Confining the equilibrium size of ³A₂″ in two electrons on four charges 1/2 (centred triangle)

Two electrons move in the continuum around fixed point charges: X(2), X(3) and X(4) form an equilateral triangle, at a distance R from X(1) at its centre. In atomic units Ĥ = h₁ + h₂ + 1/r₁₂ + C/R, with h = −∇²/2 − (1/2)/r_X(1) − (1/2)/r_X(2) − (1/2)/r_X(3) − (1/2)/r_X(4). Here C/R is the centres' exact repulsion, so C is 3·(1/4)/1 + 3·(1/4)/1.732 ≈ 1.183. The point group is D3h, with X(1) at (0, 0, 0)R, X(2) at (1.00, 0, 0)R, X(3) at (−0.50, 0.87, 0)R and X(4) at (−0.50, −0.87, 0)R. E(R) is the lowest level in ³A₂″ (transforming like z). Where is its minimum, with the shape held fixed?

Bounds are rounded outwards (lower ones down, upper ones up), C is rounded down in the bound for small R, and each chord's constant term comes from its rounded slope. Gaps and percentages come from the printed numbers, and the gaps are rounded up.

At each size, h is replaced by certified lower bounds on its levels, and 1/r₁₂ by the smaller (Q r₁₂ Q)⁻¹ on a set Q of orbital pairs. That is Bazley's lower bound on E, and it also gives a ρ below the next level. A normalized ψ of K correlated Gaussians gives the upper bound λ, with residual r = (Ĥ − λ)ψ. For a shift c that makes Ĥ + c positive, (Ĥ − E)(Ĥ − ρ)/(Ĥ + c) ≥ 0. This weighted form of Temple's inequality puts E within the gap μ(ρ + c)/(ρ − λ) of λ, for a certified μ ≥ ⟨r|(Ĥ + c)⁻¹|r⟩, rounded up far enough to cover the rounding of λ. An uncertified scan with a small basis locates the well and guides the choice of sizes. At R = 2.55, where ρ = −0.302 and c = 1.507:

K | λ | weighted gap
8 | −0.3257 | 0.00212·1.205/0.0237 ≤ 0.1078
16 | −0.3265 | 0.000348·1.205/0.0245 ≤ 0.0172
32 | −0.32671 | 4.55×10⁻⁵·1.205/0.02471 ≤ 0.00222
64 | −0.326727 | 7.88×10⁻⁶·1.205/0.024727 ≤ 0.000385
128 | −0.3267297 | 1.22×10⁻⁶·1.205/0.0247297 ≤ 0.0000595

The well's lowest upper bound is U = −0.3267297, at R = 2.55. Other sizes, each with its own c, can do with fewer Gaussians where they lie well above that:

R | Bazley | ρ | K | λ | weighted gap | best lower bound L | seconds
0.8 | 0.0774 | 0.114 | 8 | 0.0811 | 0.00375·2.756/0.0329 ≤ 0.3142 | 0.0774 | 15
1.7 | −0.2968 | −0.262 | 8 | −0.2940 | 0.00282·1.553/0.0320 ≤ 0.1369 | −0.2968 | 15
2.32 | −0.3268 | −0.298 | 128 | −0.3253389 | 1.07×10⁻⁶·1.283/0.0273389 ≤ 0.0000503 | −0.3253892 | 110
2.48 | −0.3278 | −0.300 | 128 | −0.3266203 | 1.19×10⁻⁶·1.233/0.0266203 ≤ 0.0000552 | −0.3266755 | 120
2.55 | −0.3280 | −0.302 | 128 | −0.3267297 | 1.22×10⁻⁶·1.205/0.0247297 ≤ 0.0000595 | −0.3267892 | 120
2.62 | −0.3278 | −0.303 | 128 | −0.3266131 | 1.31×10⁻⁶·1.196/0.0236131 ≤ 0.0000664 | −0.3266795 | 120
2.8 | −0.3267 | −0.303 | 128 | −0.3254638 | 1.13×10⁻⁶·1.145/0.0224638 ≤ 0.0000576 | −0.3255214 | 120
3.7 | −0.3117 | −0.298 | 16 | −0.3100 | 0.000399·0.863/0.0120 ≤ 0.0287 | −0.3117 | 18
6 | −0.2749 | −0.275 | 32 | −0.263 | no bound | −0.2749 | 18
8 | −0.2653 | −0.267 | 32 | −0.233 | no bound | −0.2653 | 18
17 | −0.2124 | −0.213 | 32 | −0.184 | no bound | −0.2124 | 40

Scaling lengths by R turns R²Ĥ into a kinetic energy plus R times a fixed potential, so R²E is concave and lies above its chords. Between sizes a and b, R²(E − U) is therefore at least its own chord less |U|(R − a)(b − R). Give each size with L > U the reach w = R√((L − U)/|U|), rounded down. By Cauchy–Schwarz, E stays above U between two sizes whose reaches add up to more than the step between them:

R | L − U | w | w + next w, against the step
0.8 | 0.4041297 | 0.889 | 1.403 > 0.9
1.7 | 0.0299297 | 0.514 | 0.662 > 0.62
2.32 | 0.0013405 | 0.148 | 0.1799 > 0.16
2.48 | 0.0000542 | 0.0319 | —
2.55 | −0.0000595 | no reach | —
2.62 | 0.0000502 | 0.0324 | 0.2024 > 0.18
2.8 | 0.0012083 | 0.17 | 0.963 > 0.9
3.7 | 0.0150297 | 0.793 | 3.173 > 2.3
6 | 0.0518297 | 2.38 | 5.84 > 2
8 | 0.0614297 | 3.46 | 13.46 > 9
17 | 0.1143297 | 10 | —

For small R, uniting the centres and dropping the electrons' repulsion (1s 2s, charge 2) gives E ≥ −2.5 + 1.183/R, which is at least −0.14 up to R = 0.5. Its reach there is 0.377, and 1.266 > 0.3 joins it to R = 0.8. Over R ≤ 17, then, E is lowest between R = 2.48 and 2.62 (±2.7%), which proves a local minimum. The chords there, rounded down to R²E ≥ 2.0920894 − 1.6537397R and 2.1558471 − 1.6787427R, keep E above −0.326810 and −0.326807, so that minimum is in [−0.326810, −0.3267297]. Reaching R = 17 from there costs at least 0.1143297. The minimum is between 0.0767297 and 0.076810 below separated centres with one 1s electron on a charge 1/2 and one 1s electron on another charge 1/2 (−1/8 − 1/8 = −0.25), a depth known to ±0.052%. Other ways of breaking up, or of changing shape, may lie lower. Bazley's bounds alone first exceed U at R = 1.7 and 2.8, going outwards.